How much charge puts ClH¹⁷⁺'s 2pπ level at −50?

An electron in ℝ³ has H = −½Δ − λ(17/r_A + 1/r_B) in atomic units, with A and B fixed 0.15 apart. 2pπ is the lowest level with axial angular momentum 1. We enclose the coupling λ at which its energy is −50.

Bounds are rounded outwards (lower ones down, upper ones up), and the denominator ⟨P·WP⟩ is rounded down. Gaps come from the printed bounds.

Put ξ = (r_A+r_B)/0.15, η = (r_B−r_A)/0.15 and ψ = (x+iy)e^(−0.75ξ)P(ξ,η), with AB along z. Times 2r_Ar_B, the equation becomes LP = λWP, with W = 2.7ξ + 2.4η ≥ 0.3 and
LP = −(ξ²−1)(P_ξξ − 1.5P_ξ) − 4ξ(P_ξ − 0.75P) − (1−η²)(P_ηη − 0.5625P) + 4ηP_η.
L is symmetric for the weight [(ξ²−1)(1−η²)]e^(−1.5ξ), under which ξ and η are independent, with ⟨ξ⟩ = 13/5, ⟨ξ²⟩ = 119/15, ⟨η²⟩ = 1/5, ⟨η⁴⟩ = 3/35, ⟨η⁶⟩ = 1/21, ⟨η⁸⟩ = 1/33 and ⟨η¹⁰⟩ = 3/143.

λ is the lowest eigenvalue of this problem, and Temple's bound needs a floor ρ under the second. The values of 1/λ are the eigenvalues of the attraction relative to −½Δ + 50. For one charge Z they are (1/10)Z times 1/2 (once), 1/3, 1/4, …, from hydrogen's levels at m = 1. By Weyl's inequality, the sum's second is at most A's second plus B's first. So 1/λ₂ ≤ (17/10)(1/3) + (1/10)(1/2), and ρ = 60/37 will do. Adding the two top ones already gives λ ≥ 10/9.

L acts as
L(1) = 0.5625 + 3ξ − 0.5625η²,
L(η) = 4.5625η + 3ξη − 0.5625η³,
L(η²) = −2 + 10.5625η² + 3ξη² − 0.5625η⁴,
L(η³) = −6η + 18.5625η³ + 3ξη³ − 0.5625η⁵,
so P = 37 + 25η + 9η² + 2η³ has LP = 2.8125 + 111ξ + 102.0625η + 75ξη + 74.25η² + 27ξη² + 23.0625η³ + 6ξη³ − 5.0625η⁴ − 1.125η⁵ and WP = 99.9ξ + 88.8η + 67.5ξη + 60η² + 24.3ξη² + 21.6η³ + 5.4ξη³ + 4.8η⁴.
Then ⟨P·LP⟩/⟨P·WP⟩ ≈ 14090.30/12548.32, the mean, is between 1.12288 and 1.12289, so λ ≤ 1.12289. The residual f = LP − 1.12WP is
2.8125 − 0.888ξ + 2.6065η − 0.6ξη + 7.05η² − 0.216ξη² − 1.1295η³ − 0.048ξη³ − 10.4385η⁴ − 1.125η⁵.
Averaged over η, f² is about 12.10 − 6.658ξ + 0.9463ξ², and its exact coefficients give ⟨f²⟩ ≤ 2.30. The variance is at most ⟨f²/W⟩/⟨P·WP⟩, and W ≥ 0.3 puts that under 2.30/(0.3×12548.32) ≤ 0.000611. Temple's bound, mean − variance/(ρ − mean), is λ ≥ 1.12288 − 0.000611/(60/37 − 1.12289) ≥ 1.1216.

Goerisch's device recovers what W ≥ 0.3 wastes: for any polynomial w, ⟨f²/W⟩ ≤ 2⟨fw⟩ − ⟨Ww²⟩ + ⟨(f−Ww)²⟩/0.3. From 7.67 at w = 0, the best w of degrees (0,1) in ξ and η gives 7.04 (λ ≥ 1.12175), (1,2) gives 2.69 (λ ≥ 1.12245), (1,4) gives 1.66 (λ ≥ 1.12261), (2,6) gives 0.782 (λ ≥ 1.12275) and (4,8) gives 0.480 (λ ≥ 1.12280).

At w = 0, dropping any term but the 37 from 37 + 25η + 9η² + 2η³ leaves only λ ≤ 1.18 without 25η, [0.88, 1.13] without 9η² and [1.111, 1.124] without 2η³.

Lehmann's method maximizes Temple's bound over all P of given degrees in ξ and η, still with ρ = 60/37. The small w has the same degrees as P, and the large w, which the gap refers to, one more in ξ and two more in η. Each row raises whichever degree turns out to help more.
degrees | λ ≥ (small w) | λ ≥ (large w) | λ ≤ | gap/λ | time
(0,0) | none | 0.991 | 1.176 | 16% | 3 ms
(0,1) | 1.012 | 1.112 | 1.126 | 1.2% | 6 ms
(0,2) | 1.11613 | 1.12207 | 1.12296 | 0.079% | 10 ms
(0,3) | 1.12186 | 1.12266 | 1.12289 | 0.020% | 10 ms
(1,3) | 1.122648 | 1.122800 | 1.122855 | 0.0049% | 30 ms
(2,3) | 1.122763 | 1.122832 | 1.122853 | 0.0019% | 60 ms
(3,3) | 1.122790 | 1.122840 | 1.122853 | 0.0012% | 0.1 s
(3,4) | 1.1228410 | 1.1228479 | 1.1228517 | 0.00034% | 0.2 s
(4,4) | 1.1228478 | 1.1228503 | 1.1228516 | 0.00012% | 0.3 s

By scaling, charges 17 and 1 at the distance 0.15λ have the energy (−50)/λ². By the virial theorem, distance times energy falls as they part, so ClH¹⁷⁺ at 0.15 has 2pπ above (−50)/1.12285 ≥ −44.53.